Quantum free energy of a quartic–sextic well at T = 1/4

With ħ and Boltzmann's constant 1, H = p²/2 + V on the whole line, and V = x⁶ + (1/4)x⁴ + (1/2)x². Bound F = −T ln Z, where Z = tr e^(−H/T).

Bounds are rounded outwards (lower ones down, upper ones up), and the gaps between them come from the printed numbers, unless stated otherwise.

Take a Gaussian state centred at 0 with variances 21/100 in x and 25/21 in p. By Wick, ⟨x⁶⟩ ≈ 0.138915, ⟨x⁴⟩ ≈ 0.1323 and ⟨x²⟩ ≈ 0.2100, so ⟨H⟩ ≈ 0.595238 + 0.138915 + 0.033075 + 0.105000 ≈ 0.87223. The variances' product is (n + ½)² = 1/4, and that Bose occupation n gives the entropy S = (n + 1)ln(n + 1) − n ln n = 0. Any state has ⟨H⟩ − TS ≥ F (Gibbs–Bogoliubov), so F ≤ 0.8723.

Oscillator states |n⟩ of frequency 7/3 have ⟨H⟩ ≈ 0.19679n³ + 0.36407n² + 1.8434n + 0.87251, whose lowest values are 0.873, 3.277, 7.590, 14.993, 26.666. By Peierls's inequality their Boltzmann factors sum to at most Z, so all those with n ≤ 39 together give F ≤ 0.8725.

From below, V = x² − 11/108 + P with P = (x² + 11/12)(x² − 1/3)² ≥ 0. Dropping P lowers every level, and leaves a harmonic well with floor −11/108 and ω² = 2. The floor plus T ln(2 sinh(ω/2T)), about −0.1019 + 0.7062, gives F ≥ 0.6043.

Golden–Thompson, tr e^(A+B) ≤ tr e^A e^B, puts F above its classical value: Z ≤ √(T/2π) ∫e^(−V/T). The first factor is 0.19947, and interval arithmetic puts the integral at most 1.0153, so F ≥ 0.3992. Keeping ω²x²/2 with the kinetic energy, for ω = 5/3, Mehler's kernel gives Z ≤ √(ω/(2π sinh(ω/T))) ∫exp((κx² − V)/T) with κ = ω²/2 − Tω tanh(ω/2T) ≈ 0.9733. The first factor is 0.02598, and with κ unrounded the integral is at most 2.0563, so F ≥ 0.7323.

Jensen's inequality for paths about their centroid (Feynman–Hibbs) smears V with variance 1/(12T) = 1/3 into x⁶ + (21/4)x⁴ + 6x² + 29/36. The same formula then bounds Z from below, with an integral of at least 0.014073, so F ≤ 1.4689. Binding paths to their centroid with frequency ω = 7/3 (Feynman–Kleinert) cuts the variance to v = (T/ω²)(u coth u − 1) ≈ 0.1684, where u = ω/2T, and adds T ln(sinh u/u) − ω²v/2 ≈ 0.1498. The potential is then about x⁶ + 2.776x⁴ + 2.029x² + 0.3269. Unrounded, it gives an integral of at least 0.15389, so F ≤ 0.8710.

Another split, picked for its gap in a larger basis, is V = 3x² − 575/432 + P with P = (x² + 23/12)(x² − 5/6)². Now keep P, and let Π project on the harmonic well's lowest states. The levels of ΠHΠ bound F from above. Replacing P by the smaller PΠ(ΠPΠ)⁻¹ΠP (Bazley–Fox) bounds it from below, and changes only finitely many harmonic levels, so the rest sum exactly. Gaps are relative to the estimated mean energy above V's minimum, Δ ≈ 0.841.
states | F ≥ | F ≤ | gap/Δ | time
2 | 0.818 | 0.874 | 6.7% | <0.01 s
4 | 0.834 | 0.872 | 4.5% | <0.01 s
6 | 0.8377 | 0.8447 | 0.83% | <0.01 s
8 | 0.8406 | 0.8421 | 0.18% | <0.01 s
12 | 0.84091 | 0.84118 | 0.032% | <0.01 s
16 | 0.841026 | 0.841056 | 0.0036% | <0.01 s
24 | 0.8410312 | 0.8410322 | 0.00012% | <0.01 s
With 12 states the first levels lie in [0.8409, 0.8413], [2.996, 2.999], [5.98, 6.00], [9.61, 9.67], [13.73, 13.91]. With the first split, 12 states would leave an unrounded gap of 0.48% of Δ.

These are the bounds on F over a range of temperatures, with each simple method's parameters chosen anew.
T | harmonic: F ≥ | classical: F ≥ | Mehler: F ≥ | 24 states | Gaussian: F ≤ | Peierls: F ≤ | Hibbs: F ≤ | Kleinert: F ≤
1 | 0.358 | 0.485 | 0.652 | [0.726, 0.727] | 0.785 | 0.777 | 0.757 | 0.742
1/2 | 0.574 | 0.513 | 0.750 | [0.834, 0.835] | 0.870 | 0.869 | 0.942 | 0.859
1/4 | 0.604 | 0.399 | 0.732 | [0.841, 0.842] | 0.873 | 0.873 | 1.469 | 0.871
1/8 | 0.605 | 0.275 | 0.706 | [0.841, 0.842] | 0.873 | 0.873 | 5.607 | 0.873
1/16 | 0.605 | 0.177 | 0.675 | [0.841, 0.842] | 0.873 | 0.873 | 37.889 | 0.873